Ground-state bootstrap of a Kerr oscillator and one linear mode

Bosonic modes a and b have, with no cut-off on the number of quanta,
  H = a†²a² − 2a†a + 4b†b + 2(a†b + b†a).
Bound its lowest eigenvalue E₀ on both sides.

Bounds, including derived ones, are rounded outwards (lower ones down, upper ones up). Widths and growth factors come from the printed numbers.

H conserves a†a + b†b. Means are taken in a ground state, averaged over all phase rotations that fix H and complex conjugation, so they are real. The equations of motion are
  [a, H] = 2a†a² − 2a + 2b
  [b, H] = 2a + 4b
Stationarity, ⟨[O, H]⟩ = 0, gives
  O = a†b: −2⟨a†b†a²⟩ + 2⟨a†a⟩ + 6⟨b†a⟩ − 2⟨b†b⟩ = 0
No operator lowers the ground energy, so ⟨O†[H, O]⟩ ≥ 0:
  O = a: −2⟨a†²a²⟩ + 2⟨a†a⟩ − 2⟨b†a⟩ ≥ 0
  O = a†: 2⟨a†²a²⟩ + 2⟨a†a⟩ + 2⟨b†a⟩ − 2 ≥ 0
  O = b: −2⟨b†a⟩ − 4⟨b†b⟩ ≥ 0
  O = b†: 2⟨b†a⟩ + 4⟨b†b⟩ + 4 ≥ 0
  O = a†a: −2⟨b†a⟩ ≥ 0
  O = a†b: 2⟨a†²b†a²b⟩ − 2⟨a†b†a²⟩ − 2⟨a†b†ab⟩ + 2⟨b†²ab⟩ − 2⟨b†a⟩ − 6⟨b†b⟩ ≥ 0

A product of two consecutive integers is nonnegative, so it may be subtracted:
  H − 0.499(a†a − 1)(a†a − 2) − 0.501(a†a − 2)(a†a − 3) = 1.002a†a + 2(a†b + b†a) + 4b†b − 4.004
This equals −4.004 + v†Gv, where the positive pivots of G's Gaussian elimination show that it is a sum of squares:
  v = (b, a), G = [4, 2; 2, 1.002], pivots ≈ 4.0, 0.0020
So E₀ ≥ −4.004.

By themselves, squares O†O with O above weight 2 add nothing, since their leading terms can't cancel. They count in the rows that impose both ⟨O†O⟩ ≥ 0 and ⟨O†[H, O]⟩ ≥ 0. The weights are 1 for a and 2 for b. The table has the least and greatest ⟨H⟩ that the constraints allow, for all O up to a weight, from exactly checked semidefinite duals. The width between them is relative to 1.37, the best upper bound's gain over the best coherent state, whose energy is about −2.25.

constraints | free moments | lower | upper | width | seconds
squares only | 4 | −4.001 | none | — | 0.02
both, weight 2 | 5 | −4.001 | −1.12 | 2.1 | 0.05
both, weight 3 | 9 | −3.667 | −2.48 | 0.87 | 0.09
both, weight 4 | 14 | −3.62164206 | −3.43 | 0.14 | 0.1
both, weight 5 | 19 | −3.62164206 | −3.62164205 | 7.3×10⁻⁹ | 0.3

A trial state with 30 oscillator states a mode gives E₀ ≤ −3.62164205. With constraints left out at weight 4, each bound's distance from the opposite end of the best interval, [−3.62164206, −3.62164205], grows by the factor in brackets:

restriction | lower | upper
O above weight 2 only annihilates | −4.00 (×3.8×10⁷) | −1.12 (×13)
O above weight 2 has at most one creation operator | −3.62164206 (×1.0) | −1.89 (×9.0)
no O above weight 2 mixes modes | −3.87 (×2.5×10⁷) | −2.48 (×6.0)
⟨O†[H, O]⟩ ≥ 0 only to weight 3, stationarity kept | −3.643 (×2.1×10⁶) | −2.86 (×4.0)
⟨O†O⟩ only to weight 3 | −3.666 (×4.4×10⁶) | −3.39 (×1.2)

With ⟨H⟩ at most the trial state's energy, the constraints bound other means, beside uncertified values.

mean of | certified at weight 4 | an optimum with squares only
a†a | [1.72729, 1.72730] | 2.00
b†b | [0.27270, 0.27271] | 0.50
a†²a² | [1.48347, 1.48348] | 2.00
a†b + b†a | [−1.37068, −1.37067] | −2.00
a†b†ab | [0.24382, 0.24383] | not fixed

The best coherent state, rounded to a = −1.2 and b = 0.6, gives E₀ ≤ −2.246. On the Fock states |0, 2⟩, |1, 1⟩, |2, 0⟩,
  H = [8, 2√2, 0; 2√2, 2, 2√2; 0, 2√2, −2],
and the vector (0.14, −0.57, 1) gives E₀ ≤ −3.62158. The ratio ⟨a†²a²⟩/⟨a†a⟩² is in [0.4972, 0.4973], so the number distribution is narrower than Poisson's. The covariance of a†a and b†b is negative, in [−0.22724, −0.22720].